Can H₈⁷⁺ as a piece of the face-centred cubic lattice hold together at any size?

Nuclei 1–8, each of charge 1, are fixed at (0,0,0), (0,0,2), (0,1,1), (1,0,1), (1,1,0), (1,1,2), (1,2,1) and (2,1,1), in units of a/√2. An electron in ℝ³, at distances r₁, …, r₈ from them, has H = −½Δ − 1/r₁ − … − 1/r₈ in atomic units. Does its ground energy E(a), plus the nuclear repulsion, ever fall below hydrogen's −0.5? If the charges are multiplied by t, below which t* does some size fall under the scaled atom's −0.5t²?

Bounds are rounded outwards (lower ones down, upper ones up), with coefficients of −1/a² rounded up and sizes after "up to" rounded down. The gap comes from the printed bounds.

The point group C₂v makes the sites within {1,2}, {3,4}, {5,6} and {7,8} equivalent. The repulsion is u/a with u = 18/1 + 4/1.41 + 6/1.73, which with exact distances is between 24.2 and 24.3. So H₈⁷⁺ can be bound only where B = a(−0.5 − E) exceeds u.

Large a. For any vector field F, ‖∇ψ + Fψ‖² ≥ 0 shows that E is above the least value of W = potential + ½div F − ½F². Take F radial, of size Z(1 − r²/(0.5a)²), within 0.5a of each nucleus Z, and zero elsewhere. There the other charges Z′, at distances xa, attract by at most Φ/a + Gr/a², with Φ = Σ Z′/x and G = Σ Z′/(x(x − 0.5)). So W ≥ −Z²/2 − Φ/a − Gr/a² + (Z²r²/2 − 2Zr)/(0.5a)². Minimizing over r leaves −Z²/2 − Φ/a − (2 + 0.25G/Z)²/(0.5a²). Outside, W is harmonic, and it jumps up on leaving a sphere, so it is no lower. With exact distances and Φ and G rounded up, E is above the least of these:
site 1: Φ = 3/1 + 1/1.41 + 3/1.73 ≈ 5.44 and G = 3/(1×0.5) + 1/(1.41×0.914) + 3/(1.73×1.23) ≈ 8.18, giving −0.5 − 5.44/a − 32.8/a²;
site 3: Φ = 6/1 + 1/1.41 ≈ 6.71 and G = 6/(1×0.5) + 1/(1.41×0.914) ≈ 12.78, giving −0.5 − 6.71/a − 54/a²;
site 5: Φ = 5/1 + 1/1.41 + 1/1.73 ≈ 6.29 and G = 5/(1×0.5) + 1/(1.41×0.914) + 1/(1.73×1.23) ≈ 11.25, giving −0.5 − 6.29/a − 46.4/a²;
site 7: Φ = 4/1 + 1/1.41 + 2/1.73 ≈ 5.87 and G = 4/(1×0.5) + 1/(1.41×0.914) + 2/(1.73×1.23) ≈ 9.72, giving −0.5 − 5.87/a − 39.3/a².

Small a. E rises with a (Lieb–Simon) from the united atom's −32, so B ≤ u up to a = 24.2/31.5 ≥ 0.76. Birman–Schwinger floors carry that on. They keep 2 shells of Sturmians a site, and overstate the attraction by giving all later shells the next one's strength, 1/3:
E(0.76) ≥ −9.38 covers a ≤ 24.2/8.88, so up to 2.7.
E(2.7) ≥ −5.57 covers a ≤ 24.2/5.07, so up to 4.7.
From 4.7 on, the large-a formula gives B ≤ 18.2 ≤ 24.2. So no size of this H₈⁷⁺ is bound. With 1 shell the steps only get to 2.4. It takes 2 steps with 2 shells (20 ms) and 2 steps with 3 shells (40 ms).

Charges times t, at size a/t, have t² times the energy and t³ times the repulsion, so t* = sup B/u. (Below it the cluster beats one atom and bare nuclei, though it may still break up in other ways.) The floors below use 10 shells, or where starred Neumann bracketing with a sphere around each nucleus. Between rows E rises, and a²E lies above its chord, being a minimum of functions linear in a. That gives a ceiling on B throughout the stretch from the row before. The last column, from Gaussians, is uncertified.
a | E ≥ | B ≤ | B ≤, throughout | B ≈
0.5 | −12.22 | 5.86 | 6.11 | 5.85
1 | −7.463 | 6.97 | 6.97 | 6.96
1.5 | −5.417 | 7.38 | 7.38 | 7.37
2 | −4.270 | 7.54 | 7.54 | 7.53
2.5 | −3.535 | 7.59 | 7.59 | 7.58
3 | −3.023 | 7.57 | 7.60 | 7.55
4 | −2.360 | 7.44 | 7.57 | 7.41
5 | −1.959 | 7.30 | 7.44 | 7.21
6 | −1.705 | 7.23 | 7.30 | 7.02
8 | −1.455 | 7.64 | 7.64 | 6.81
10 | −1.368 | 8.68 | 8.68 | 6.74
12 | −1.343 | 10.12 | 10.12 | 6.73
15 | −1.134* | 9.51 | 10.12 | 6.72
20 | −0.9462* | 8.93 | 9.52 | 6.71
Beyond 20, the large-a formula gives B ≤ 9.41. At a = 2.5 a Sturmian trial function has E ≤ −3.524, so B reaches 7.56. The ceiling 10.12 comes from 12 ≤ a ≤ 15, where B is really about 6.72, so most of the slack there is in the floors. So 7.56/24.3 ≤ t* ≤ 10.12/24.2, or t* is in [0.311, 0.419], a gap of 35% of the lower end.